Moment hierarchy for the transverse-field Ising ferromagnet on the triangle-decorated Union Jack lattice, J = (−1, −1, −1, −1, −1), h = 3.5

Spins 1/2 with Pauli matrices X, Y, Z sit on the infinite Union Jack lattice with an extra site joined to both ends of every bond. Its 2D cell has eight sites (A, B, C1, C2, D1 to D4), and A(1,0) is A shifted by (1,0) cells. Each cell's 18 bonds form five symmetry classes:
class 1, J₁ = −1: A–A(1,0), A–A(0,1) (original bonds, making a connected net)
class 2, J₂ = −1: A–C1, A–C1(−1,0), A–C2, A–C2(0,1) (making a connected net)
class 3, J₃ = −1: A–B, A–B(−1,0), A–B(0,1), A–B(−1,1) (original bonds, making a connected net)
class 4, J₄ = −1: A–D1, A–D2, A–D3, A–D4(−1,0) (making four-arm stars)
class 5, J₅ = −1: B–D1, B–D2(0,−1), B–D3(1,−1), B–D4 (making four-arm stars)
H = Σ J ZᵢZⱼ − h Σ Xᵢ counts each bond once, with h = 3.5. Bound the ground-state energy per site, e.

Bounds and proved ranges are rounded outwards (lower ends down, upper ends up). Gaps and percentages come from the printed numbers.

Let z₁, z₂, z₃, z₄, z₅ be the means of ⟨ZZ⟩ over each class and x(A), x(B), x(C), x(D) those of ⟨X⟩ over each letter's sites. Then e = −0.25 z₁ − 0.5 z₂ − 0.5 z₃ − 0.5 z₄ − 0.5 z₅ − 0.4375 x(A) − 0.4375 x(B) − 0.875 x(C) − 1.75 x(D). Squares give a first bound. Products are symmetrized, so that anticommuting strings cancel, and a string outside H is bounded by ±1.
Call A site 0 and A(1,0), A(−1,0), A(0,1), A(0,−1), C1, C2, C1(−1,0), C2(0,1), B, B(−1,0), B(0,1), B(−1,1), D1, D2, D3, D4(−1,0) sites 1 to 16, with T₁ = Z₀Z₁+Z₀Z₂+Z₀Z₃+Z₀Z₄, T₂ = Z₀Z₅+Z₀Z₆+Z₀Z₇+Z₀Z₈, T₃ = Z₀Z₉+Z₀Z₁₀+Z₀Z₁₁+Z₀Z₁₂, T₄ = Z₀Z₁₃+Z₀Z₁₄+Z₀Z₁₅+Z₀Z₁₆ and T₅ = X₀. For V = −1.58 + 0.24 T₁ + 0.08 T₃ + T₅,
  0 ≤ V² = 2.4964 − 0.7584 T₁ − 0.2528 T₃ − 3.16 T₅ + 0.0576 T₁² + 0.0384 T₁T₃ + 0.48 T₁T₅ + 0.0064 T₃² + 0.16 T₃T₅ + T₅².
On average T₁ = 4z₁, T₃ = 4z₃, T₅ = x(A), T₁² ≤ 16, T₁T₃ ≤ 8 + 8z₃, T₁T₅ = 0, T₃² ≤ 16, T₃T₅ = 0 and T₅² = 1, so −3.0336 z₁ − 0.704 z₃ − 3.16 x(A) ≥ −4.8276.
Call B site 0 and A, A(1,0), A(0,−1), A(1,−1), D1, D4, D2(0,−1), D3(1,−1) sites 1 to 8, with T₁ = Z₀Z₁+Z₀Z₂+Z₀Z₃+Z₀Z₄, T₂ = Z₀Z₅+Z₀Z₆+Z₀Z₇+Z₀Z₈ and T₃ = X₀. For V = −1.52 + 0.3 T₁ + T₃,
  0 ≤ V² = 2.3104 − 0.912 T₁ − 3.04 T₃ + 0.09 T₁² + 0.6 T₁T₃ + T₃².
On average T₁ = 4z₃, T₃ = x(B), T₁² ≤ 8 + 8z₁, T₁T₃ = 0 and T₃² = 1, so 0.72 z₁ − 3.648 z₃ − 3.04 x(B) ≥ −4.0304.
Call C1 site 0 and A, A(1,0) sites 1 to 2, with T₁ = Z₀Z₁+Z₀Z₂ and T₂ = X₀. For V = −1.14 + 0.29 T₁ + T₂,
  0 ≤ V² = 1.2996 − 0.6612 T₁ − 2.28 T₂ + 0.0841 T₁² + 0.58 T₁T₂ + T₂².
On average T₁ = 2z₂, T₂ = x(C), T₁² = 2 + 2z₁, T₁T₂ = 0 and T₂² = 1, so 0.1682 z₁ − 1.3224 z₂ − 2.28 x(C) ≥ −2.4678.
Call D1 site 0 and A, B sites 1 to 2, with T₁ = Z₀Z₁, T₂ = Z₀Z₂ and T₃ = X₀. For V = −1.13 + 0.29 T₁ + 0.29 T₂ + T₃,
  0 ≤ V² = 1.2769 − 0.6554 T₁ − 0.6554 T₂ − 2.26 T₃ + 0.0841 T₁² + 0.1682 T₁T₂ + 0.58 T₁T₃ + 0.0841 T₂² + 0.58 T₂T₃ + T₃².
On average T₁ = z₄, T₂ = z₅, T₃ = x(D), T₁² = 1, T₁T₂ = z₃, T₁T₃ = 0, T₂² = 1, T₂T₃ = 0 and T₃² = 1, so 0.1682 z₃ − 0.6554 z₄ − 0.6554 z₅ − 2.26 x(D) ≥ −2.4451.
Multiplying by 0.1375, 0.1439, 0.3781 and 0.7629 and adding gives e ≥ −4.04222 + R, with the remainder R = −0.00009 z₁ − 0.0000006 z₂ − 0.00658 z₃ + 0.000005 z₄ + 0.000005 z₅ − 0.003 x(A) − 0.00005 x(B) − 0.01294 x(C) − 0.02585 x(D) (rounded away from zero). Since z₁ ≤ 1, z₂ ≤ 1, z₃ ≤ 1, z₄ ≥ −1, z₅ ≥ −1, x(A) ≤ 1, x(B) ≤ 1, x(C) ≤ 1 and x(D) ≤ 1, R ≥ −0.04853. So e ≥ −4.0908.

Any state bounds e from above. These repeat a unit along the given cell vectors, perhaps with commuting or disjoint gates on top, so that interval arithmetic can evaluate them on the infinite lattice.
optimized unit | repeated by | e ≤
eight unentangled spins | (1,0) (0,1) | −3.9599
eight spins with 18 commuting gates exp(−iθSᶻSᶻ), one a bond, in local axes | (1,0) (0,1) | −3.9691
one 16-site cluster | (1,1) (1,−1) | −3.9666
one 16-site cluster joined by three 4-site gates | (1,1) (1,−1) | −3.9691

The matrix ⟨P†Q⟩ over any list of operators is positive semidefinite in every state. A ground state averaged over symmetries keeps its energy, so entries can be equated under translations and 8 point operations, and many vanish or coincide by spin symmetries and time reversal. Optimizing over the remaining entries, or moments, is a semidefinite program, whose dual certificate is verified in interval arithmetic. Lists are centred on A, B, C1 and D1, with 1 included, and reach is the sum of an operator's sites' distances from the centre, in bonds. For example, with A, A(1,0), C1, B as sites 0 to 3, the matrix's real part includes
P \ Q | Z₀ | Z₁ | Z₂ | Z₃ | iY₀
Z₀ | 1 | z₁ | z₂ | z₃ | x(A)
Z₁ | z₁ | 1 | z₂ | z₃ | 0
Z₂ | z₂ | z₂ | 1 | ⟨Z₂Z₃⟩ | 0
Z₃ | z₃ | z₃ | ⟨Z₂Z₃⟩ | 1 | 0
iY₀ | x(A) | 0 | 0 | 0 | 1

rung | operators added (how many at each centre) | moments | e ≥ | relative gap to −3.9691 | seconds
1 | X, Y, Z to reach 1 (51+27+9+9); H's own bond strings to reach 1 (16+8+2+2) | 129 | −4.0035 | 0.87% | <0.1
2 | H's own bond strings to reach 3 (96+64+31+23) | 556 | −4.0035 | 0.87% | 0.3
3 | other Pauli strings on bonds to reach 1 (128+64+16+16) | 1057 | −3.9781 | 0.23% | 1
4 | X, Y, Z to reach 2 (195+147+87+63); H's own bond strings to reach 4 (136+104+59+41); other Pauli strings on bonds to reach 2 (256+128+24+24) | 4036 | −3.9727 | 0.091% | 18

Starting from rung 3's −3.9781, each group of operators is either dropped or extended by one shell, and the extensions' gains were used to choose rung 4:
operators | e ≥ if dropped | next reach (how many) | moments | e ≥ if extended
X, Y, Z | −3.9795 | 2 (195+147+87+63) | 2277 | −3.9736
H's own bond strings | −3.9804 | 4 (136+104+59+41) | 1484 | −3.9754
other Pauli strings on bonds | −4.0035 | 2 (256+128+24+24) | 2182 | −3.9745
Dropping other Pauli strings on bonds costs most, 0.0254 or 282% of that rung's gap. Of the extensions that were run, that of X, Y, Z gains most, 0.0045 or 50% of that rung's gap.

Rung 4 raises the −4.0908 worked out above to −3.9727, with a separate certificate that isn't printed. So −3.9727 ≤ e ≤ −3.9691, which is 0.0092 to 0.0128 below the unentangled state's −3.9599. Quantum Monte Carlo on 800 sites at temperature 1/10 gives an uncertified −3.9690 ± 0.0009, which is 0.0001 above the upper bound, but within its error of it. Minimizing and maximizing a mean under rung 3 and e ≤ −3.9691 bounds it too.
symmetry-averaged mean | rung 4, uncertified | best trial state | proved range
z₁ | 0.881 | 0.893 | 0.767 to 0.941
z₂ | 0.450 | 0.453 | 0.328 to 0.558
z₃ | 0.776 | 0.785 | not run
z₄ | 0.427 | 0.430 | not run
z₅ | 0.397 | 0.399 | not run
x(A) | 0.340 | 0.321 | not run
x(B) | 0.557 | 0.550 | not run
x(C) | 0.882 | 0.880 | not run
x(D) | 0.893 | 0.892 | 0.846 to 0.934
ZZ on A–D4 (2 steps) | 0.419 | not run | 0.321 to 0.502
ZZ on A–D4(0,1) (2 steps) | 0.419 | not run | 0.318 to 0.507
ZZ on A–D4(0,−1) (3 steps) | 0.417 | not run | not run
ZZ on A–D4(1,0) (3 steps) | 0.417 | not run | not run
ZZ on A–D4(1,−1) (4 steps) | 0.419 | not run | not run

At other values of h, rung 3 and a state with commuting gates, its repeating unit and angles chosen afresh for each row, give these bounds, beside some of the rung's uncertified means:
h | e ≥ | e ≤ | relative gap | x(A) | x(B) | x(C) | x(D) | ZZ on A–D4
0.5 | −2.2992 | −2.2991 | 0.0043% | 0.03 | 0.06 | 0.24 | 0.24 | 0.97
1.5 | −2.6551 | −2.6547 | 0.015% | 0.11 | 0.21 | 0.60 | 0.61 | 0.79
2.5 | −3.2461 | −3.2435 | 0.080% | 0.22 | 0.39 | 0.79 | 0.80 | 0.59
4.5 | −4.8038 | −4.7832 | 0.43% | 0.54 | 0.72 | 0.94 | 0.94 | 0.27
5.5 | −5.6981 | −5.6630 | 0.62% | 0.71 | 0.84 | 0.97 | 0.97 | 0.16
7.5 | −7.6080 | −7.5816 | 0.35% | 0.91 | 0.95 | 0.99 | 0.99 | 0.05